Two-sided bounds on the π ionization energies of xanthine

Xanthine, C₅H₄N₄O₂, has the SMILES O=c1[nH]c(=O)c2[nH]cnc2[nH]1, whose order numbers its heavy atoms. It is held planar, with these (y, z) in Å: O1 (1.08, −3.17), C2 (0.62, −2.05), N3 (−0.76, −1.80), C4 (−1.46, −0.57), O5 (−2.68, −0.51), C6 (−0.53, 0.52), N7 (−0.71, 1.89), C8 (0.53, 2.45), N9 (1.51, 1.55), C10 (0.84, 0.36), N11 (1.40, −0.90). Hydrogens lie on the outer bisectors, with N–H = 1.01 Å and C–H = 1.09 Å. Ĥ is the Coulomb Hamiltonian of 8 of its 14 valence π electrons (70 electrons in all are frozen) in 8 orbitals: π₄² π₅² π₆² π₇² of Hartree–Fock (RHF) in 6-31G, and the 4 virtual π combinations closest to the STO-3G space. Its rounded integrals define a finite-basis problem, not the continuum one. Energies are in eV, with totals counted from E(RHF) = −558.976 Eh. The Fock levels are π₄ −13.82 (24% on N11), π₅ −11.87 (49% on N3), π₆ −11.59 (40% on N9), π₇ −9.32 (33% on C6), π₈ 3.88 (24% on C4), π₉ 6.09 (49% on C2), π₁₀ 6.70 (33% on C8) and π₁₁ 10.14 (22% each on C4 and C6). Percentages are uncertified weights of orbitals on atoms and, below, of vectors in excitations i → a of the RHF determinant (only the largest are listed).

ψ is the lowest of 1764 ¹A′ states (in Cs). Bound the vertical ionization energies I₁ ≤ I₂ ≤ …, counted within each symmetry, to ²A″ states of C₅H₄N₄O₂⁺ in the same orbitals, with trial spaces of up to n + 1 holes and n particles (1h, 2h1p, …) and sharp floors under higher levels. Bounds are rounded outwards. Widths are taken from the printed bounds; other table entries, intermediate steps and diagnostics use unrounded values.

As exceptions, the intervals for I + ε and comparisons between bounds come from the printed numbers. In the tables, the Ritz value θ₁ is an upper bound, and so is rounded up.

A converged Temple bound fixes ψ's energy at −1.4024. Counted from there, Ritz values θ_j are upper bounds on I_j. Let W be the Gram matrix of their residuals, with W₁₁ = σ₁². Let β_m be level m + 1, rounded down after an untimed diagonalization and proved by a Cholesky factorization, so that I_(m+1) ≥ β_m. If θ_m < β_m, the eigenvalues of the m×m matrix θ_j δ_jk − W_jk/√((β_m − θ_j)(β_m − θ_k)) are lower bounds on I₁ to I_m (Lehmann; Temple for m = 1).

²A″ has 2352 states, beginning with 92% π₇ hole, 63% π₆ hole, 64% π₅ hole and 83% π₄ hole, and β₁ = 11.14, β₂ = 11.37 and β₃ = 13.18. The bare π₇ hole has θ = 9.324 + 1.402, and 23% of its variance is from 2h1p terms; its largest part is 12% π₆² π₇ → π₁₀². At 4h3p, θ₁ = 9.277, θ₂ = 11.168, W₁₁ = 1.009, W₂₂ = 1.124 and |W₁₂| = 0.03806. Temple gives I₁ ≥ 9.277 − 1.009/(11.14 − 9.277) ≈ 8.73. For m = 2 the diagonal is 9.277 − 1.009/2.093 = 8.79 and 11.168 − 1.124/0.202 = 5.60, and the coupling 0.03806/√(2.093×0.202) = 0.0585, so I₁ ≥ 5.59 and I₂ ≥ 8.79.
space | size | ms | θ₁ | σ₁ | I₁ ≥ (m = 1) | I₁ ≥ (m = 2) | I₁ ≥ (m = 3) | I₂ without β₁ | I₃ without β₂
1h | 4 | 26 | 10.73 | 5.57 | −64.14 | – | – | ≤ 13.00 | ≤ 13.28
2h1p | 68 | 22 | 10.21 | 4.90 | −15.43 | – | −25.73 | [−12.65, 12.18] | [2.14, 12.48]
3h2p | 412 | 40 | 9.32 | 1.54 | 8.01 | −21.51 | 8.69 | [8.97, 11.26] | [9.76, 11.47]
4h3p | 1176 | 380 | 9.28 | 1.00 | 8.73 | 5.59 | 9.01 | [10.56, 11.17] | [10.69, 11.41]
5h4p | 1940 | 1400 | 9.2572 | 0.190 | 9.2379 | 9.2400 | 9.2479 | [11.104, 11.146] | [11.340, 11.374]
6h5p | 2284 | 2000 | 9.2567 | 0.0876 | 9.2526 | 9.2530 | 9.2547 | [11.1394, 11.1440] | [11.3651, 11.3724]
At 3h2p, m = 3 is 2.1 times as tight as Temple. At 3h2p, m = 2 is 24 times looser than Temple.

The best bounds, including those from β, compare with Koopmans' theorem (ε is the Fock level, as rounded) as follows, for the distinct tabulated levels enclosed to within 2 eV:
state | largest part | I | width/I | Koopmans' −ε | I + ε
1 ²A″ | 92% π₇ hole | [9.2547, 9.2567] | 0.022% | 9.32 | [−0.0653, −0.0633]
2 ²A″ | 63% π₆ hole | [11.14, 11.1440] | 0.036% | 11.59 | [−0.4500, −0.4460]
3 ²A″ | 64% π₅ hole | [11.37, 11.3724] | 0.021% | 11.87 | [−0.5000, −0.4976]